Ground-state energy of a 4:1:2 mixture of point ions with Z = 1, 2 and 12 in 3 dimensions

Classical point ions of the species P, Q and R, with charges Z = 1, 2 and 12, fill space in the proportions 4:1:2. The pair energy is Z_i Z_j/r. A rigid background of charge density −1 neutralizes them, so a formula unit takes the volume 30. Bound E₀, the infimum of the energy per formula unit P₄QR₂ over all periodic arrangements, with any cell.

Bounds are rounded outwards (lower ones down, upper ones up). Gaps and other differences come from the printed bounds.

Spread each charge over a ball of radius a. That can only lower the repulsions, and the smeared system's field energy is nonnegative. Undoing the self-energy and the change in the background's attraction leaves −3Z²/(5a) − 2πZa²/5 per particle (Onsager, Lieb and Narnhofer). With one radius for all, the best volume is ΣZ²/ΣZ = 296/30, so a = 1.331 and E₀ ≥ −200.22 (bounds use the unrounded a). It's better to let each cover just the background that it neutralizes, which gives −0.9Z²/a:
species | a | bound per particle | number
P | 0.62035 | −1.45080 | 4
Q | 0.78159 | −4.60598 | 1
R | 1.4202 | −91.25167 | 2
The sum is E₀ ≥ −192.913.

Neutral crystals can coexist as thick slabs, and their energies add. The table gives Ewald energies per particle. It has the pure crystals and the best compounds tried (overall or for this composition), whose free parameters are tuned within a range.
formula | structure type | if unmixed | change | value, at most
P | bcc | – | – | −1.444230
Q | bcc | – | – | −4.585146
R | bcc | – | – | −90.838927
PR | rock salt | −46.141579 | −0.14 | −46.279740
PR | NiAs (c/a = 1.63) | −46.141579 | −0.14 | −46.279070
P₂Q | MgCu₂ | −2.491202 | −0.0052 | −2.496429
Q₂R | AlB₂ (c/a = 1.01) | −33.336406 | −0.10 | −33.438923
P₃QR | cubic perovskite | −19.951353 | −0.020 | −19.971080
P₆R | CaB₆ | −14.214901 | −0.048 | −14.262896
Q₁₃R | NaZn₁₃ | −10.746130 | −0.018 | −10.763682
The lowest combination with the right composition is PR + (1/2) Q₂R + (1/2) P₆R, with E ≤ −192.6380. Here PR is Fm-3m with a = 3.733, P at (0, 0, 0), R at (1/2, 1/2, 1/2). Here Q₂R is P6/mmm with a = 2.637 and c/a = 1.008, R at (0, 0, 0), Q at (1/3, 2/3, 1/2). Here P₆R is Pm-3m with a = 2.621, R at (0, 0, 0), P at (0.201, 1/2, 1/2). This state is 0.2750 above the better smearing bound. Overlaps account (from unrounded values) for 1.4% (P–P), 3.9% (P–R), under 0.1% (Q–Q), 4.0% (Q–R) and 14.3% (R–R), and field energy for the rest.

More generally, replace each pair energy by a smooth h_ij(r) that is no larger. If the matrix of Fourier transforms ĥ_ij(k) is positive semidefinite, the sum of h over all pairs and self-pairs is a sum of squares over k, so keeping k = 0 alone gives E₀ ≥ [Σ n_i n_j ∫(h_ij − v_ij)/30 − Σ n_i h_ii(0)]/2, where n = 4, 1, 2 and v_ij is the true pair energy. A semidefinite program takes h_ij as a Gaussian-smoothed pair energy plus a polynomial in r² times a Gaussian, and interval arithmetic verifies it. Its dual is the relaxed optimum, a set of neighbour shells (uncertified, and counted only above 0.02 neighbours) that no crystal need have. The uniform balls aren't among these functions, which is why a low degree can do worse. The table has the nearest shell of the pairs with R. Gaps are relative to the size of the upper bound.
method | R around P | R around Q | R around R | lower bound | gap | seconds (per Gaussian width)
one radius | – | – | – | −200.22 | 3.9% | –
own radii | – | – | – | −192.913 | 0.14% | –
degree 3 | 4.54 at 1.98 | 4.45 at 2.12 | 19.9 at 2.86 | −193.95 | 0.68% | 1.3
degree 7 | 5.42 at 1.90 | 6.46 at 2.05 | 10.1 at 2.68 | −192.794 | 0.081% | 2.3
degree 15 | 5.41 at 1.89 | 4.66 at 2.04 | 9.93 at 2.66 | −192.7333 | 0.049% | 3.8
degree 25 | 5.41 at 1.89 | 4.56 at 2.04 | 9.88 at 2.66 | −192.7275 | 0.046% | 8.0
So −192.7275 ≤ E₀ ≤ −192.6380. For comparison, PR has 12 P around P at 2.64, 6 R around P at 1.87 and 12 R around R at 2.64; Q₂R has 3 Q around Q at 1.52, 6 R around Q at 2.02 and 8 R around R at 2.64–2.66; P₆R has 1 P around P at 1.05, 4 R around P at 1.93 and 6 R around R at 2.62.

Do the species mix? For one species with Z = 1 at density 1, the same method proves an energy ε of at least −1.4481065 per particle. By scaling, a fully separated state, whatever its crystals, has E ≥ Σ n Z^(5/3) ε ≥ −192.5553, and the pure crystals above give E ≤ −192.0399. The combination above is lower, so mixing saves between 0.0827 and 0.6876 per formula unit.